Partition function of an Ising antiferromagnet on a random cubic graph

Spins σ = ±1 on sites a to n have H = −ΣJσσ′ over 21 bonds.
J = −1: ab, ad, am, bc, bk, ch, ck, df, dh, eg, ei, ej, fi, fn, gj, gl, hn, il, jk, lm, mn
Bound ln Z at kT = 2.

Bounds are rounded outwards (lower ones down, upper ones up), and the gaps between them come from the printed numbers.

As a trial state, keep only the tree ab, am, ch, ck, df, dh, eg, ei, fi, hn, il, jk, lm. Correlations multiply along it, with t = tanh(1/2) = 0.4621, so the other bonds' J⟨σσ⟩ are: ad via mlif, t⁵; bc via amlifdh, −t⁸; bk via amlifdhc, t⁹; ej via ifdhck, t⁷; fn via dh, t³; gj via eifdhck, −t⁸; gl via ei, t³; mn via lifdh, −t⁶. Gibbs–Bogoliubov adds (2t³ + t⁵ − t⁶ + t⁷ − 2t⁸ + t⁹)/T to 14 ln 2 + 13 ln cosh(1/2), so ln Z ≥ 11.370. Retuning the tree's correlations gives 11.411, with il moving most, to −0.59.

If a random tree contains each bond with probability ρ, then H is the mean of tree models with couplings J/ρ, and convexity bounds ln Z from above. With the two trees
ad, am, bc, bk, ch, df, ej, fi, fn, gj, gl, hn, il
ab, ad, bk, ck, df, dh, eg, ei, gj, hn, jk, lm, mn
equally likely, ln Z ≤ 14 ln 2 + 8 ln cosh(1) + 5 ln cosh(1/2) ≤ 13.775. Over all 31,148 spanning trees, ρ is the effective resistance: it runs from about 0.54 on eg to about 0.75 on jk. The unrounded values give 13.566.

Any n sites can hold Σρ ≤ n − 1, and within that limit the best ρ evens out |J|/ρ. The densest part is the whole graph, with Σ|J| = 21 for 13 tree bonds. So ln Z ≤ 14 ln 2 + 13 ln cosh(21/26) ≤ 13.551, whatever the signs.

Splitting Z by the relative signs of some spins merges them into one, which feels the sum of their fields. Each line bounds one branch's ln Z with its own best ρ, after any constant ΣJσσ′/T among the merged spins.
b = c: field −a − h − 2k; −1/2 + 13 ln 2 + ln cosh(1) + 11 ln cosh(9/11) ≤ 12.277
b = −c: field −a + h; 1/2 + 13 ln 2 + 11 ln cosh(17/22) + ln cosh(1/2) ≤ 12.633
b = c = d: field −2a − f − 2h − 2k; −1/2 + 12 ln 2 + 3 ln cosh(1) + 8 ln cosh(7/8) ≤ 11.856
b = c = −d: field f − 2k; −1/2 + 12 ln 2 + ln cosh(1) + 8 ln cosh(3/4) + 2 ln cosh(1/2) ≤ 10.558
b = −c = d: field −2a − f; 1/2 + 12 ln 2 + ln cosh(1) + 8 ln cosh(3/4) + 2 ln cosh(1/2) ≤ 11.558
b = −c = −d: field f + 2h; 1/2 + 12 ln 2 + ln cosh(1) + 8 ln cosh(3/4) + 2 ln cosh(1/2) ≤ 11.558
b = c = d = n: field −2a − 2f − 3h − 2k − m; −1/2 + 11 ln 2 + ln cosh(3/2) + 4 ln cosh(1) + 5 ln cosh(9/10) ≤ 11.515
b = c = d = −n: field −2a − h − 2k + m; −1/2 + 11 ln 2 + 3 ln cosh(1) + 5 ln cosh(4/5) + 2 ln cosh(1/2) ≤ 10.120
b = c = −d = n: field −h − 2k − m; −1/2 + 11 ln 2 + ln cosh(1) + 6 ln cosh(3/4) + 3 ln cosh(1/2) ≤ 9.469
b = c = −d = −n: field 2f + h − 2k + m; −1/2 + 11 ln 2 + 2 ln cosh(1) + 6 ln cosh(5/6) + 2 ln cosh(1/2) ≤ 10.112
b = −c = d = n: field −2a − 2f − h − m; 1/2 + 11 ln 2 + 3 ln cosh(1) + 5 ln cosh(4/5) + 2 ln cosh(1/2) ≤ 11.120
b = −c = d = −n: field −2a + h + m; 1/2 + 11 ln 2 + 2 ln cosh(1) + 4 ln cosh(3/4) + 4 ln cosh(1/2) ≤ 10.506
b = −c = −d = n: field h − m; 1/2 + 11 ln 2 + 4 ln cosh(3/4) + 6 ln cosh(1/2) ≤ 9.879
b = −c = −d = −n: field 2f + 3h + m; 1/2 + 11 ln 2 + ln cosh(3/2) + ln cosh(1) + 6 ln cosh(3/4) + 2 ln cosh(1/2) ≤ 11.204
The table sums Z over these branches and those of further splits, giving each its own retuned tree for the lower bound. The spins are picked greedily for the upper bound, in an untimed search. Gaps are relative to ln Z − 14 ln 2, which by enumeration is 2.321.
spins merged | ln Z ≥ | ln Z ≤ | gap | time
bc | 11.484 | 13.164 | 72% | 0.1 s
bcd | 11.665 | 12.871 | 52% | 0.2 s
bcdn | 11.803 | 12.793 | 43% | 0.4 s
bcdna | 11.846 | 12.550 | 30% | 0.7 s
bcdnah | 11.846 | 12.550 | 30% | 1 s
bcdnahf | 11.828 | 12.610 | 34% | 2 s
bcdnahfl | 11.908 | 12.458 | 24% | 4 s

Of two rings of 3 bonds, all are frustrated; of two rings of 4 bonds, none is frustrated. Enumeration gives the levels −15 (×2), −13 (×34), −11 (×148), −9 (×406), … and ln Z = 12.025. Bethe's choice ρ = 1 gives 12.226. At other temperatures, without branching, ln Z is bounded as follows.
T | tree ≥ | exact | reweighted ≤
8 | 9.80 | 9.86 | 9.97
4 | 10.11 | 10.33 | 10.74
1 | 16.67 | 17.37 | 22.20
1/2 | 30.83 | 30.98 | 42.72